Bounds from concavity in the attractive Hubbard model on the zigzag ladder at n = 3/2

Spin-½ electrons move on an infinite one-dimensional lattice. The bonds are of two types:
  α (first neighbours): j–(j+1), with t = 1
  β (second neighbours): j–(j+2), with t = 0.3
Each site has four bonds.

  H = −Σ_bonds t T_ij + Σ_sites U d_i,

with T_ij = Σ_σ (c†_iσ c_jσ + h.c.), n_i = n_i↑ + n_i↓ and d_i = n_i↑ n_i↓. Here U = −1. There are n = 3/2 electrons per site, and e is the ground-state energy per site. What do energy bounds at other values of U prove about w = ⟨∂H/∂U⟩ per site, in any ground state at U = −1?

Bounds on e and w are rounded outwards (lower ones down, upper ones up), and a tiny safety margin can shift even round values. Gaps come from the printed numbers.

Here w = ⟨d_i⟩, averaged over equivalent terms. The ground state at U = −1 is a trial state at any other U, so e(U) ≤ e(−1) + (U + 1)w. A lower bound at a larger U therefore limits w from below, and one at a smaller U from above.

Lower bounds come from Anderson's argument. In a symmetry-averaged state equivalent terms have equal means, so one cell of H − μ Σ n_i has the same mean as any cluster operator h with the same total coefficient for each type of term. That mean is at least the lowest level of h over all particle numbers. The coefficients are optimized on the sites 0 1 2 3, and then on 0 1 2 3 4 5 6 7, there with T_ij and S_i·S_j allowed on further pairs (S_i the spin at i), in 8 s a point. Upper bounds are from matrix-product states of bond dimension up to 56. The gap between the two is given relative to the energy that the upper bound gains over uncorrelated sites, filled at random so as to minimize just the on-site terms.

At U = −1, with sites numbered from 1 as listed, the coefficients on four sites, at μ = 0.68, round to
  h = −0.5(T_12 + T_34)/2 − 0.5 T_23 − 0.3(T_13 + T_24)/2 − 0.01(d_1 + d_4)/2 − 0.99(d_2 + d_3)/2 − 0.29(n_1 + n_4)/2 − 0.39(n_2 + n_3)/2.
With 0, 1, 2, … electrons the lowest levels are about 0.00, −0.91, −1.99, −2.17, −2.363, −2.348, −2.363, −2.346, −2.360. The proved minimum gives e ≥ −2.3632 + 0.68 × 1.5 = −1.3432. A separate certificate, not shown, has less rounded coefficients, and its own minimum over all particle numbers gives −1.3431.

At U = −2, the coefficients on four sites, at μ = 0, round to
  h = −0.5(T_12 + T_34)/2 − 0.5 T_23 − 0.3(T_13 + T_24)/2 − 0.19(d_1 + d_4)/2 − 1.81(d_2 + d_3)/2 − 0.16(n_1 + n_4)/2 + 0.16(n_2 + n_3)/2.
The levels are about 0.00, −0.68, −1.70, −1.82, −1.988, −1.94, −2.002, −1.95, −2.000. The proved minimum gives e ≥ −2.0025. A separate certificate with less rounded coefficients gives −2.0023.

The table's other lower bounds, including all those on 8 sites, come from separate certificates that are not shown. Unless stated otherwise, what follows uses the better lower bound in each row.
U | lower bound, 4 sites | lower bound, 8 sites | upper bound | uncorrelated sites | gap
−4 | −3.3753 | −3.3331 | – | – | –
−3 | −2.6814 | −2.6389 | – | – | –
−2 | −2.0023 | −1.9636 | −1.9586 | −1.5000 | 1.1%
−1.5 | −1.6699 | −1.6358 | – | – | –
−1 | −1.3431 | −1.3164 | −1.3106 | −0.7500 | 1.0%
−0.75 | −1.1822 | −1.1603 | – | – | –
−0.5 | −1.0235 | −1.0072 | −1.0019 | −0.3750 | 0.85%
−0.25 | −0.8681 | −0.8581 | – | – | –
0 | −0.7169 | −0.7137 | – | – | –

The chords from U = −1 are:
  to −4: w ≤ (−1.3106 + 3.3331)/3 ≤ 0.675
  to −3: w ≤ (−1.3106 + 2.6389)/2 ≤ 0.665
  to −2: w ≤ (−1.3106 + 1.9636) ≤ 0.653
  to −1.5: w ≤ (−1.3106 + 1.6358)/0.5 ≤ 0.651
  to −0.75: w ≥ (−1.1603 + 1.3106)/0.25 ≥ 0.601
  to −0.5: w ≥ (−1.0072 + 1.3106)/0.5 ≥ 0.606
  to −0.25: w ≥ (−0.8581 + 1.3106)/0.75 ≥ 0.603
  to 0: w ≥ (−0.7137 + 1.3106) ≥ 0.596
So 0.606 ≤ w ≤ 0.651, from U = −0.5 and −1.5. The trial state has 0.629 (uncertified). With four sites the range is 0.593 to 0.686. The short chord to −0.75 is not the best, and over so small a step the gap 0.0058 amounts to 0.023 in w.

At U = −2 the best chords go to −1.5 and −3: w ≥ (−1.6358 + 1.9586)/0.5 ≥ 0.645 and w ≤ (−1.9586 + 2.6389) ≤ 0.681, against 0.664 in the trial state.
At U = −0.5 the best chords go to 0 and −1: w ≥ (−0.7137 + 1.0019)/0.5 ≥ 0.576 and w ≤ (−1.0019 + 1.3164)/0.5 ≤ 0.629, against 0.604 in the trial state.
Thus w falls by at least 0.016 from U = −2 to −0.5. Concavity also fills in the table: e(−0.875) is at least the average of −1.3164 and −1.1603, so at least −1.2384, and at most −1.3106 + 0.125 × (0.651) ≤ −1.2292.